Two qubits with XY exchange, and two modes with rotating-wave and transverse coupling

With Pauli matrices X, Y, Z and untruncated oscillators a and b, in units of a's quantum,
H = 1.5(Z₁ + Z₂) + 0.25(X₁X₂ + Y₁Y₂) + a†a + 1.5b†b + [(0.5(X₁ − X₂) − 0.5i(Y₁ − Y₂))a† + h.c.] + 0.5X₂(b + b†).
Bound the ground energy E from below, by sums of squares and by constraints on the ground state's moments.

Bounds are rounded outwards (lower ones down, upper ones up). Gaps and percentages come from the printed numbers, unless stated otherwise.

H is real and commutes with Z₁Z₂(−1)^(a†a + b†b). A Ritz state with up to 6 quanta gives E ≤ −3.06667311, which is S ≈ 0.0667 below the uncoupled level at −3.000. Dropping the squares A†A with A = 0.5(X₁ − X₂) − 0.5i(Y₁ − Y₂) + a and 1.5A†A with A = (1/3)X₂ + b leaves −7/6 + Z₁ + Z₂ + 0.75(X₁X₂ + Y₁Y₂), so E ≥ −3.1667, a gap of 1.5 S.

Any other squares A†A may be dropped too, if what remains acts on the qubits alone. Letting A combine a, a†, b, b† and qubit operators of the same symmetry gives −3.0684, closing 98% of that gap. Further terms in A, the best pair first, with the runners-up in brackets:
Z₂b and Z₂b†: −3.06693, 99.7% closed (in their place, the pair with Z₁Z₂b would reach about −3.06695 and that with Z₁Z₂a −3.06784).

Pruned and rounded, such a certificate is H = R + Σ Qᵢⱼvᵢ†vⱼ, with Q positive semidefinite and given by its lower triangle:
v = (X₁, iY₁, X₂, iY₂, a, a†, b, b†),
Q = [0.761; −0.75, 0.741; 0.125, −0.13, 0.816; −0.126, 0.125, −0.75, 0.714; 0.504, −0.499, −0.514, 0.499, 0.993; −0.004, 0.001, 0.014, −0.001, 0, 0.007; −0.022, −0.021, 0.351, −0.146, 0.002, 0.096, 1.468; 0.022, −0.021, 0.149, −0.146, −0.096, −0.002, 0, 0.032].
Expanding reproduces H's terms with oscillators, for example:
X₁a: 0.504 − 0.004 = 0.5
iY₁a: 0.499 + 0.001 = 0.5
X₂a: −0.514 + 0.014 = −0.5
iY₂a: −0.499 − 0.001 = −0.5
X₂b: 0.351 + 0.149 = 0.5
a†a: 0.993 + 0.007 = 1
b†b: 1.468 + 0.032 = 1.5
X₁b: −0.022 + 0.022 = 0
iY₁b: 0.021 − 0.021 = 0
iY₂b: 0.146 − 0.146 = 0
What remains is R = −3.071, so E ≥ −3.071. This short version closes 96% of the first gap.

Allowing every A that is linear in the oscillators is the same as minimizing ⟨H⟩ over moments of degree 2 with all ⟨A†A⟩ ≥ 0, and gives −3.066747. An eigenstate also has ⟨[H, O]⟩ = 0, which that optimum violates. Of the most violated cases, these four gain most, with shares from unrounded bounds:
[H, X₁Z₂b] = −0.5iX₁Y₂ − 0.5iY₂b − 1.5X₁Z₂b + 3iY₁Z₂b + X₁X₂ab − X₁X₂a†b + Z₁Z₂ab − Z₁Z₂a†b + i(X₁Y₂ab + X₁Y₂a†b − X₁Y₂b² − X₁Y₂b†b) has the mean 0.0019. Imposed alone, it closes 1.0% of what is left.
[H, iY₁a] = −0.5 − 0.5Z₁ + 0.5iY₁X₂ + 0.5Y₁Y₂ + 3X₁a − iY₁a − 0.5Z₁X₂a − Z₁a² − Z₁a†a has the mean 0.0018. Imposed alone, it closes under 1% of what is left.
[H, X₁Z₂a] = −0.5Z₂ − 0.5(X₁X₂ + Z₁Z₂) + 0.5iX₁Y₂ − 0.5iY₂a − X₁Z₂a + 3iY₁Z₂a + X₁X₂a² − X₁X₂a†a + Z₁Z₂a² − Z₁Z₂a†a + i(X₁Y₂a² + X₁Y₂a†a − X₁Y₂ab − X₁Y₂b†a) has the mean −0.0017. Imposed alone, it closes under 1% of what is left.
[H, iY₁b] = −0.5iY₁X₂ + 3X₁b − 1.5iY₁b − 0.5Z₁X₂b − Z₁ab − Z₁a†b has the mean −0.0018. Imposed alone, it closes under 1% of what is left.
A ground state has ⟨O†[H, O]⟩ ≥ 0 as well, since O cannot lower its energy. The cases that limit the fourth moments are
O = a²: ⟨X₁a†²a − X₂a†²a − i(Y₁a†²a − Y₂a†²a) + 2a†²a²⟩ ≤ 0.
O = ab: ⟨0.5(X₂a†b†a + X₁a†b†b − X₂a†b†b) − 0.5i(Y₁a†b†b − Y₂a†b†b) + 2.5a†b†ab⟩ ≤ 0.
O = b²: ⟨X₂b†²b + 3b†²b²⟩ ≤ 0.

In the table O runs over the products whose commutator fits the degree, and ⟨Oᵢ†[H, Oⱼ]⟩ is a positive matrix. A row keeps the bound from a subset of its constraints if that came out higher.
constraints | moments | lower bound | gap/S | time
degree 2: squares | 65 | −3.066747 | 0.0011 | 20 ms
and [H, O] | 65 | −3.066693 | 3.0e-4 | 20 ms
and O†[H, O] | 65 | −3.066693 | 3.0e-4 | 40 ms
degree 4: squares alone | 291 | −3.066747 | 0.0011 | 0.2 s
and O†[H, O] for O = a², ab, b² | 291 | −3.06667324 | 1.9e-6 | 0.2 s
and [H, O] | 291 | −3.06667315 | 6.0e-7 | 0.2 s
and O†[H, O] | 291 | −3.06667315* | 6.0e-7 | 0.6 s
*Proved, but the solver was too inaccurate to tell whether these constraints give more.
Squares of degree 4 alone gain nothing, as their quartic terms cannot cancel. The solver's residuals are bounded with the ground state's ‖aᵏψ‖ ≤ 2ᵏ and ‖bᵏψ‖ ≤ (1/3)ᵏ, which follow from taking those powers for O. Maximizing ⟨H⟩ under the last row's constraints gives E ≤ −3.066653 with no trial state.

With ⟨H⟩ held below the Ritz bound, the sixth row encloses these moments of the equal mixture of ground states:
moment | first row's optimum (uncertified) | proved
⟨Z₁⟩ | −0.998 | [−0.9976, −0.9975]
⟨Z₂⟩ | −0.964 | [−0.9642, −0.9641]
⟨X₁X₂⟩ | −0.025 | [−0.0250, −0.0249]
⟨Y₁Y₂⟩ | 0.008 | [0.0074, 0.0075]
⟨X₁a⟩ | −0.015 | [−0.0158, −0.0157]
⟨iY₁a⟩ | 0.010 | [0.0101, 0.0102]
⟨X₂a⟩ | 0.031 | [0.0305, 0.0306]
⟨iY₂a⟩ | −0.011 | [−0.0106, −0.0105]
⟨X₂b⟩ | −0.139 | [−0.1389, −0.1388]